Freezing one spin at a time: a lower bound for an 11-site piece of the triangular lattice in the Hubbard model

The sites, with one orbital each, lie on a triangular grid:

 1   2
       3   4   5
     6   7   8   9  10
                  11

The 16 nearest-neighbour bonds are 1–2–3–4–5, 6–7–8–9–10–11, 3–6, 3–7, 4–7, 4–8, 5–8, 5–9 and 9–11. The Hamiltonian is H = −t Σ hᵢⱼ + Σ εᵢnᵢ + U Σ nᵢ↑nᵢ↓, where hᵢⱼ = Σσ (c†ᵢσ cⱼσ + h.c.) hops along a bond. Here t = 1 and U = 8, so energies are in units of t. The site energy εᵢ is −3 on site 5, and 0 elsewhere.

We bound E₀, the lowest energy of this finite lattice model with 10 electrons, from below using only 11×11 matrices.

Bounds are rounded outwards (lower ones down, upper ones up), unless marked “about”. Gaps and percentages come from the printed numbers.

The one-electron levels are −4.352, −2.616, −1.807, −1.114, −0.262, 0.282, 0.731, 1, 1.394, 1.684 and 2.061, so 10 free electrons close a shell below a gap of 0.544. Minimizing the one-body part and the interaction separately gives about −20.30. From above, the best determinant found, which breaks spin symmetry with |n↑ − n↓| up to 0.97, gives −8.004 and a Lanczos vector of spin 0 over 213,444 determinants gives E₀ ≤ −9.714, a correlation energy of 1.710.

Every multiplet has a state with five electrons of each spin. Write H = H↑ + H↓, where H↑ has the up spins' one-body terms and half of the interaction. The down electrons don't move in H↑ (a Falicov–Kimball model), so its minimum is found by freezing them on five sites, raising those by 4, and filling the lowest five levels. H↓ has the same minimum. There are 462 patterns, in 336 symmetry classes, and all were bounded in interval arithmetic in <0.01 s. These are the lowest eight and the highest two. A bond is cut if just one of its ends holds a frozen electron.

frozen on | equivalent patterns | bonds cut | moving electrons there | energy ≥
{1, 4, 6, 9, 10} | 2 | 11 | 0.35 | −6.6043
{2, 4, 6, 9, 10} | 2 | 12 | 0.37 | −6.5702
{4, 6, 8, 9, 10} | 2 | 10 | 0.35 | −6.5486
{1, 3, 4, 9, 10} | 2 | 11 | 0.38 | −6.5433
{1, 7, 8, 9, 10} | 2 | 9 | 0.34 | −6.5406
{1, 7, 8, 10, 11} | 1 | 9 | 0.34 | −6.5384
{1, 3, 8, 10, 11} | 1 | 11 | 0.37 | −6.5319
{4, 6, 8, 10, 11} | 1 | 10 | 0.35 | −6.5300
{3, 5, 6, 7, 9} | 1 | 9 | 0.59 | −3.2938
{3, 4, 5, 6, 7} | 1 | 5 | 0.56 | −3.1146

With {1, 4, 6, 9, 10} frozen, the filled levels are −3.846, −2.047, −0.659, −0.520 and 0.468, and the next is 1.556. Before rounding, the filled levels add up to the table's first energy, so E₀ ≥ 2×(−6.6043) = −13.2086. That closes 67% of the distance from −20.30 to the upper bound and leaves 204% of the correlation energy.

Nothing yet makes the frozen and the moving electrons share one density, as the two spins do at Sᶻ = 0 in any multiplet. Adding Σ wᵢ(nᵢ↑ − nᵢ↓) to H↑ and subtracting it from H↓ leaves H unchanged, and keeps the halves mirror images. A moving electron now pays wᵢ and a frozen one −wᵢ. The table gives mean densities per spin and site for the pattern above, each rounded on its own, and tuned values of w, with w₁ = 0.

equivalent sites | frozen | moving | trial state | w
1 | 1 | 0.05 | 0.50 | 0
2 | 0 | 0.86 | 0.49 | 0.08
3 | 0 | 0.62 | 0.44 | 0.11
4 | 1 | 0.07 | 0.43 | −0.02
5 | 0 | 0.97 | 0.53 | 1.24
6 | 1 | 0.06 | 0.46 | 0.08
7 | 0 | 0.54 | 0.39 | 0.04
8 | 0 | 0.79 | 0.41 | 0.08
9 | 1 | 0.10 | 0.43 | −0.07
10, 11 | 1/2 | 0.47 | 0.47 | −0.12

lowest patterns now | bonds cut | filled levels' sum ≥ | Σw over the pattern | energy ≥
{1, 3, 5, 8, 10} | 12 | −4.0072 | 1.31 | −5.3172
{1, 3, 5, 7, 10} | 12 | −4.0455 | 1.27 | −5.3155
{2, 3, 5, 7, 10} | 11 | −3.9652 | 1.35 | −5.3152
{1, 3, 8, 9, 10} | 11 | −5.3148 | 0 | −5.3148
{1, 5, 7, 8, 10} | 10 | −4.0736 | 1.24 | −5.3136
{2, 3, 7, 8, 10} | 10 | −5.1211 | 0.19 | −5.3111

So E₀ ≥ 2×(−5.3172) = −10.6344, and the gap shrinks by 74%, to 54% of the correlation energy. For other U and electron numbers N the same steps give:

U | N | a lowest pattern at w = 0 | bonds cut | E₀ ≥ | with tuned w | E₀ ≤ (determinant)
−4 | 10 | {1, 3, 5, 8, 10} | 12 | −34.021 | −33.819 | −31.844
0.5 | 10 | {4, 7, 9, 10, 11} | 8 | −19.459 | −19.078 | −19.007
2 | 10 | {4, 6, 7, 9, 10} | 10 | −17.324 | −16.087 | −15.277
4 | 10 | {1, 3, 4, 9, 10} | 11 | −15.315 | −13.339 | −11.344
16 | 10 | {1, 4, 6, 9, 10} | 11 | −11.570 | −8.683 | −6.307
8 | 4 | {1, 10} | 3 | −13.841 | −11.901 | −10.655
8 | 6 | {1, 2, 6} | 3 | −16.745 | −14.098 | −11.550
8 | 8 | {1, 4, 6, 8} | 9 | −15.962 | −13.409 | −10.465
8 | 12 | {2, 3, 4, 6, 7, 9} | 8 | −5.784 | −3.492 | −1.319
8 | 14 | {3, 4, 7, 8, 9, 10, 11} | 6 | 7.561 | 9.392 | 11.804
8 | 16 | {1, 2, 3, 4, 6, 7, 8, 9} | 5 | 24.209 | 25.382 | 26.797